Two-mode Rabi model: lowest level of a sector

A doublet (σz = ±1, σ₊ = σ₋† = |↑⟩⟨↓|) couples to untruncated oscillators a and b. In units of a's quantum,
H = a†a + b†b + 0.1σz + 0.6(ab + a†b†)(σ₊ + σ₋).
Enclose the lowest energy E among the states that H connects to |0,0,↓⟩ (no quanta in a, none in b).

Bounds are rounded outwards (lower ones down, upper ones up). Gaps, misses and percentage errors come from the printed numbers.

abσ₊ annihilates |0,0,↓⟩, and a†b†σ₊ and a†b†σ₋ alternately generate |0,0,↓⟩, |1,1,↑⟩, |2,2,↓⟩, |3,3,↑⟩, |4,4,↓⟩, …. In this chain d(n) = ⟨n|H|n⟩ and β(n) = ⟨n−1|H|n⟩², counting sites from 0.
|2j,2j,↓⟩: d(2j) = 2j + 2j − 0.1 = 4j − 0.1, β(2j) = 0.36(2j)².
|2j+1,2j+1,↑⟩: d(2j+1) = (2j+1) + (2j+1) + 0.1 = 4j + 2.1, β(2j+1) = 0.36(2j+1)².
Thus d = −0.1, 2.1, 3.9, 6.1, 7.9, 10.1, 11.9, 14.1, … and β = 0, 0.36, 1.44, 3.24, 5.76, 9, 12.96, 17.64, ….

For any weight q > 0, a link can lower the energy by at most qψ(n)² + (β/q)ψ(n−1)², by a completed square. So H ≥ diag R, with R(n) = d(n) − q(n) − β(n+1)/q(n+1) and q(0) = 0. The weights q(2j) = 1.6(2j) and q(2j+1) = 1.6(2j+1) give
R(2j) = 4j − 0.1 − 1.6(2j) − 0.225(2j+1) = 0.35j − 0.325,
R(2j+1) = 4j + 2.1 − 1.6(2j+1) − 0.225(2j+2) = 0.35j + 0.05.
So R = −0.325, 0.05, 0.025, 0.4, 0.375, … and E ≥ R(0) = −0.325.

Now keep sites 0 to 4 exact. Beyond site 4, R(n) ≥ R(6) = 0.725 ≥ x = −0.2818, so there the pivots of H − x, eliminated inwards by p(n) = d(n) − x − β(n+1)/p(n+1), are at least q(n). From q(5) = 8, rounding down:
p(4): 8.1818 − 9/8 → 7.0568
p(3): 6.3818 − 5.76/7.0568 → 5.5655
p(2): 4.1818 − 3.24/5.5655 → 3.5996
p(1): 2.3818 − 1.44/3.5996 → 1.9817
p(0): 0.1818 − 0.36/1.9817 → 0.0001
All are positive, so E ≥ −0.2818. The state ψ = (100, −30, 10, −3, 1) has Σψ² = 11010 and Σdψ² = −1000 + 1890 + 390 + 54.9 + 7.9 = 1342.8, and the links subtract 2(3000√0.36 + 300√1.44 + 30√3.24 + 3√5.76) ≥ 4442.4, so ⟨H⟩ ≤ (1342.8 − 4442.4)/11010 ≤ −0.2815.

The coupling lowers the level by S = d(0) − E ≈ 0.182. Each row is a separate certificate, whose pivots keep more digits than the worked ones.
last site kept | lower (pivots) | upper (chain cut there) | gap/S | time
1 | −0.286 | −0.252 | 0.19 | 4 ms
2 | −0.2826 | −0.2771 | 0.030 | 5 ms
3 | −0.28176 | −0.28099 | 0.0042 | 4 ms
5 | −0.281656 | −0.281642 | 7.7e-5 | 4 ms
6 | −0.2816545 | −0.2816526 | 1.0e-5 | 5 ms
8 | −0.281654214 | −0.281654185 | 1.6e-7 | 4 ms

The bound −0.325 misses by 24% of S, of which 81% is ⟨R⟩ − R(0) and 19% the dropped squares. Uncertified, ⟨a†a⟩ ≈ 0.105, ⟨b†b⟩ ≈ 0.105 and ⟨σz⟩ ≈ −0.832.

Second-order perturbation theory about site 0 gives −0.1 − 0.36/2.2 ≈ −0.2636, which is too high by 9.9% of S. Fourth order adds (0.36/2.2²)(0.36/2.2 − 1.44/4) ≈ −0.0146, and the sum, −0.2782, is too high by 1.9% of S. Without the odd links (rotating-wave approximation) the lowest level is the unpaired |0,0,↓⟩, at −0.1, which is too high by 100% of S.

With the couplings scaled by λ, new round weights, and the miss and S taken from each row's upper bound:
λ | bound from the least R | E | its miss/S
0.25 | −0.11500 | [−0.11029, −0.11028] | 46%
0.5 | −0.1563 | [−0.1419, −0.1418] | 35%
1.5 | −0.748 | [−0.612, −0.611] | 27%